Bound states of a waveguide dead end with one lead

· · ↑
· A B
C D ·

The lettered columns are 1, 1 and 2 wide, and the rows, from the top, 2 and 1 high. The arrow continues its row or column to infinity. With hard walls, bound the eigenvalues λₙ of −∇² below the continuum.

Bounds are rounded outwards (lower ones down, upper ones up). Gaps and binding energies come from the printed numbers.

The lead is 2 wide, so the continuum's edge is π²/4 = 2.467401. Cutting off the lead and separating these pieces, with Neumann conditions on all sides that aren't entirely wall, can only lower any level that lies below the edge:

piece | size | hard on | levels/π²
AB | 3×2 | left, right | (1/3)² + 0 = 1/9; too high: (1/3)² + (1/2)² = 13/36
CD | 2×1 | left, right, bottom | too high: (1/2)² + (1/2)² = 1/2

With one value below 1/4, at most one level lies there. Hard walls around AB give 13/36, too high to show binding.

Cut each lead off. A hard wall at the cut raises the levels. A Robin wall with the coefficient κ = √(t − ε), where t is that lead's threshold, can only lower any level that lies below the energy ε. With ε at the edge, finite elements (Lehmann–Goerisch from below, Ritz from above) bracket the count:

lead kept, in widths | Robin levels ≥ | hard levels ≤ | count | time
0 | 2.190, 5.478 | 3.478 | 0 to 1 | 0.2 s
1/2 | 2.332, 3.961 | 2.696 | 0 to 1 | 0.2 s
3/2 | 2.381, 2.883 | 2.457, 3.522 | 1 | 0.3 s

Putting ε at the level gives the lower bound below, and trial tails that decay at the rate κ give the upper one. Binding is the edge minus the upper bound.

n | κ | lower | upper | binding/edge | gap/binding
1 | 0.2492 | 2.40523 | 2.40527 | 2.52% | 0.064%

So exactly one level lies below the edge. The maps give the trial probabilities in percent (uncertified).

n = 1, with 53% in the lead:
 ·  5 42
<1 <1  ·